Finite-size gap criteria for a qutrit chain with a matrix-product ground state

On an infinite chain with the states |0⟩, |1⟩, |2⟩, Ω has amplitudes ⋯A(s₁)A(s₂)⋯, where
A(0) = [[1,1], [−1,−1]]
A(1) = [[1,−1], [−1,−1]]
A(2) = [[1,1], [−2,1]]
In H = Σhᵢ, each h projects 2 adjacent sites on the kernel of their density matrix in Ω. Bound the bulk gap Δ.

All bounds are rounded outwards (lower ones down, upper ones up). The percentage width comes from the printed bounds.

The entries of A(s₁)A(s₂) give the 2-site states that occur in Ω:
(1,1): −|02⟩ + 2|10⟩ + 2|11⟩ + 3|12⟩ − |22⟩
(1,2): −2|01⟩ + 2|02⟩ + 2|10⟩ − 2|21⟩ + 2|22⟩
(2,1): |02⟩ + |12⟩ − 3|20⟩ − 3|21⟩ − 4|22⟩
(2,2): 2|01⟩ − 2|02⟩ + 2|11⟩ − 2|12⟩ − 3|20⟩ + |21⟩ − |22⟩
They span 4 of 9 dimensions. Products of length 2 span all 2×2 matrices and 3 sites have exactly 4 zero-energy states. So on any longer stretch those differ only by their end indices, and Ω is the infinite chain's only one. The range of h is the orthogonal complement, spanned by these vectors:
|00⟩
|01⟩ + |10⟩ − |11⟩; |10⟩ − |12⟩ + |20⟩ − |22⟩; 4|01⟩ + |02⟩ − |10⟩ + 2|11⟩ + 2|20⟩ − 3|21⟩ + |22⟩; |01⟩ + 5|02⟩ + 2|11⟩ + 3|21⟩ − |22⟩

H² is H plus anticommutators, and only those of overlapping terms can be negative. Projectors obey {h₁,h₂} ≥ −c(h₁ + h₂), where c² is the largest eigenvalue x < 1 of h₁h₂. Its distinct blocks with such an x above 0:
On the 26 states connected to |001⟩ h₁ and h₂ have ranks 14 and 14; x = 0.797
So c ≤ 0.893: H² ≥ (1 − 2c)H has coefficient −0.786 and fails.

Finite-size criteria. Let εₘ be the least nonzero level of m consecutive terms. Here ε₅ ≥ 0.0836, so for weights wⱼ the translates of (Σwⱼhⱼ)² sum to at least ε₅(Σwⱼ)²H/5, by Cauchy–Schwarz. That sum counts the products of terms n apart with weight qₙ = Σwⱼwⱼ₊ₙ. Compared with q₁H², it lacks only products of commuting terms, which are ≥ 0, and h² = h bounds its excess.
Knabe's flat weights: w = (1, 1, 1, 1, 1), q = (5, 4, 3, 2, 1), so 4H² + H ≥ (5²/5)·0.0836H, which is empty unless ε₅ > 1/5.
Gosset and Mozgunov's j(m + 1 − j): w = (5, 8, 9, 8, 5), q = (259, 224, 154, 80, 25), so 224H² + 35H ≥ (35²/5)·0.0836H, which is empty unless ε₅ > 1/7.

The transfer map E(X) = ΣA(s)XA(s)ᵀ is [[3,1,1,3], [−4,−1,−2,1], [−4,−2,−1,1], [6,0,0,3]] on X₁₁,X₁₂,X₂₁,X₂₂. From (x − 1)(x − 7)(x² + 4x + 9) = 0 its top eigenvalue is λ = 7, with left eigenvector L = [[10,1], [1,8]] and right R = [[4,−1], [−1,6]]. The next in modulus is 3.00e^(±0.73πi), so the correlation length is 1.18.

One site has density matrix [[128,38,79], [38,188,−37], [79,−37,286]]/602. A single mode Σₓe^(ikx)(Oₓ − ⟨O⟩)Ω is orthogonal to Ω, so Δ is at most its energy f/S, where f and S are the Fourier sums over all x of ⟨O₀†HOₓ⟩ and of the connected Cₓ = ⟨O₀†Oₓ⟩. Cₓ and S come from unrounded values:
O | ⟨O⟩ | C₀, C₁, C₂ | f | k | S | Δ ≤
|0⟩⟨0| | 64/301 | 0.167, −0.0452, 0.0112 | 0.1917 − 0.02474 cos k | π | 0.2673 | 0.810
|0⟩⟨1| | 19/301 | 0.308, −0.0467, 0.0105 | 0.438 − 0.0533 cos k | π | 417/980 | 1.16
|0⟩⟨2| | 79/602 | 0.458, 0.0177, −0.0121 | 0.648 + 0.0579 cos k | 2π/3 | 0.473 | 1.31
|1⟩⟨0| | 19/301 | 0.209, −0.0467, 0.0105 | 0.2193 − 0.04186 cos k | π | 0.3258 | 0.802
|1⟩⟨1| | 94/301 | 0.215, −0.0159, 0.00851 | 0.230 + 0.0192 cos k | π | 558/2107 | 0.796
|1⟩⟨2| | −37/602 | 0.471, −0.0515, −0.00608 | 0.421 + 0.00800 cos k | 2π/3 | 0.557 | 0.749
|2⟩⟨0| | 79/602 | 0.195, 0.0177, −0.0121 | 0.1705 + 0.04774 cos k | 2π/3 | 0.2109 | 0.696
|2⟩⟨1| | −37/602 | 0.309, −0.0515, −0.00608 | 0.2231 + 0.01180 cos k | 2π/3 | 0.3944 | 0.551
|2⟩⟨2| | 143/301 | 0.249, −0.0268, −0.0100 | 0.266 − 0.0673 cos k | 2π/3 | 0.313 | 0.958
Optimizing a plane wave of one tensor B that replaces the A's on 1, 2, 3, 4, 5 sites (8, 24, 72, 216, 648 parameters, 3 s) gives Δ ≤ 0.0929, 0.0834, 0.0827, 0.0825, 0.0825 at k = 5π/6.

The lower bounds from each length follow, but no length makes a finite-size criterion positive. A semidefinite program also finds a γ for which H² − γH splits into positive m-term pieces and positive distant products, so Δ ≥ γ.
m | largest matrix | εₘ ≥ | unknowns in the program | γ | seconds
2 | 26 | 0.1073 | 11 | fails (≈ −0.31) | 0.02
3 | 80 | 0.0877 | 254 | 0.0560 | 0.1
4 | 242 | 0.0856 | 2927 | 0.0768 | 9
5 | 728 | 0.0836 | – | not run | 0.4

So 0.0768 ≤ Δ ≤ 0.0825, a width of 6.9% of the upper bound.